Temple's bound for an excited level of H₁₂¹¹⁺ as a twisted hexagonal prism

Nuclei 1–6 (charge 1) are at height z = 0.6, 1 from the z axis, at azimuths 7.5°, 67.5°, …, 307.5°; nuclei 7–12 (charge 1) are at height z = −0.6, 1 from the z axis, at azimuths −7.5°, 52.5°, …, 292.5°. They are held fixed. An electron in ℝ³, at distances r₁, …, r₁₂ from them, has H = −½Δ − 1/r₁ − … − 1/r₁₂ in atomic units. We enclose the lowest level E that transforms like z under D₆, about the centroid, from a trial function's mean ⟨H⟩ and variance σ².

Bounds are rounded outwards (lower ones down, upper ones up), and gaps come from the printed numbers. Each basis's ⟨H⟩ and Eckart's numerator are rounded up, and ρ and Eckart's denominator down.

The point group D₆ makes all 12 sites equivalent. The distances, which the sums use unrounded, are
site | to 1–12 | others' charge/distance, summed
1 | 1 (×2), 1.23, 1.42, 1.71, 1.73 (×2), 1.99, 2, 2.20, 2.32 | 7.14

All trial functions below have E's symmetry. If ρ is at most the next level of that symmetry, then ⟨(H−E)(H−ρ)⟩ ≥ 0, so E ≥ ⟨H⟩ − σ²/(ρ − ⟨H⟩) once ⟨H⟩ < ρ. Birman–Schwinger with N Sturmian shells on each of the 12 sites and a bounded tail certifies these floors under the first three such levels:
N | lowest | second | third | time
2 | −11.2 | −9.10 | −8.79 | 30 ms
4 | −7.39 | −4.71 | −4.55 | 30 ms
6 | −7.20 | −4.23 | −4.03 | 50 ms
8 | −7.18 | −4.21 | −3.98 | 0.1 s
12 | −7.17 | −4.20 | −3.97 | 1.1 s
16 | −7.168 | −4.200 | −3.968 | 7.2 s
So take ρ = −4.2.

As a first trial function u, add up
e^(−0.4rᵢ²) + 10e^(−2rᵢ²) + 2e^(−12rᵢ²) for i = 1–6, and its negative for i = 7–12.
With T = −½Δ and V = T − H, normalized u has ⟨T⟩ = 2.28, ⟨V⟩ = 9.15, ‖Tu‖² = 9.79, 2⟨Tu,Vu⟩ = 49.36 and ⟨V²⟩ = 88.76. So ⟨H⟩ is in [−6.87, −6.86] and σ² = ‖Hu‖² − ⟨H⟩² ≈ 9.79 − 49.36 + 88.76 − 47.13, from unrounded integrals, is at most 2.07, which gives E ≥ −6.87 − 2.07/2.66 ≥ −7.65.

Now give each site Gaussians with exponents 0.04×2.5ʲ, j = 0–32 for s, 0–16 for p, 0–7 for d and 2–5 for f, and keep their combinations of that symmetry; the interval integrals take 109 s. Temple uses the Ritz vector, and Lehmann's bound is Temple's maximized over the basis, which grows in j or in angular momentum, whichever gives the smaller σ². The split is the percentage of σ² within 0.06 of a site, from 0.06 to 0.6, and beyond 0.6 (uncertified).
basis | size | ⟨H⟩ | σ² ≤ | split | Temple | Lehmann | its gap/(−E)
s, j≤4 | 5 | −6.914 | 2.16 | 27/46/27 | −7.71 | −7.47 | 7.8%
sp, j≤4 | 20 | −7.132 | 1.30 | 41/53/6 | −7.58 | −7.37 | 3.3%
sp, j≤7 | 32 | −7.161 | 0.534 | 80/14/6 | −7.35 | −7.27 | 1.5%
sp, j≤11 | 48 | −7.1622 | 0.140 | 64/13/23 | −7.210 | −7.190 | 0.39%
sp, j≤16 | 68 | −7.16228 | 0.0629 | 19/30/51 | −7.1836 | −7.1693 | 0.098%
spd, j≤16 | 108 | −7.16587 | 0.0109 | 80/9/11 | −7.1696 | −7.1686 | 0.038%
spd, j≤21 | 113 | −7.165876 | 0.00342 | 34/30/36 | −7.16703 | −7.16634 | 0.0065%
spdf, j≤21 | 141 | −7.165955 | 0.000987 | 89/5/6 | −7.16629 | −7.16626 | 0.0043%
spdf, j≤26 | 146 | −7.1659554 | 0.000203 | 46/25/29 | −7.166024 | −7.166009 | 0.00075%
spdf, j≤32 | 152 | −7.1659554 | 0.000122 | 9/41/50 | −7.165997 | −7.165982 | 0.00037%
In the last row Temple's bound is 0.000122/2.97 ≈ 4.1×10⁻⁵ under ⟨H⟩, and beats the Sturmian floor −7.168.

Raising the top exponent from 9.1×10⁶ to 8.9×10⁸ divides σ² by 4.9 and lifts Temple's bound by 0.00027, while the unrounded ⟨H⟩ moves by less than 10⁻⁹. In the row sp, j≤16, Lehmann's vector cuts Temple's error, measured from −7.1659554, 5.3-fold although only 90% of it is the wanted state; 10% is the last row's second Ritz state, at −4.20.

Leaving out some of the 152 functions moves the two unrounded bounds as follows:
left out | ⟨H⟩ rises by | Lehmann falls by
j>11 | 3.3×10⁻⁶ | 0.012
exponents up to 0.1 | 2.9×10⁻⁷ | 9.3×10⁻⁷
p | 0.0017 | 0.0031
d | 0.00030 | 0.00050
f | 7.9×10⁻⁵ | 9.5×10⁻⁵

The second level's floor from N = 2, −9.10, is under E itself and can't serve as ρ. With ρ = −4.71 from N = 4, Temple's last gap would be 5.0×10⁻⁵ in place of 4.1×10⁻⁵. Lehmann's method with two levels under ρ = −3.97 gives E ≥ −7.166009, no gain. Its floor for the second level of this symmetry is no better than the Sturmian one, which, with the second Ritz value, puts that level in [−4.20000, −4.19933], which is [2.96595, 2.96666] above E. By Eckart's inequality, at most (⟨H⟩ − E)/(ρ − E) ≤ 2.7×10⁻⁵/2.96 ≤ 9.2×10⁻⁶ of the last Ritz vector's squared norm lies outside the true state. Altogether −7.165982 ≤ E ≤ −7.1659554.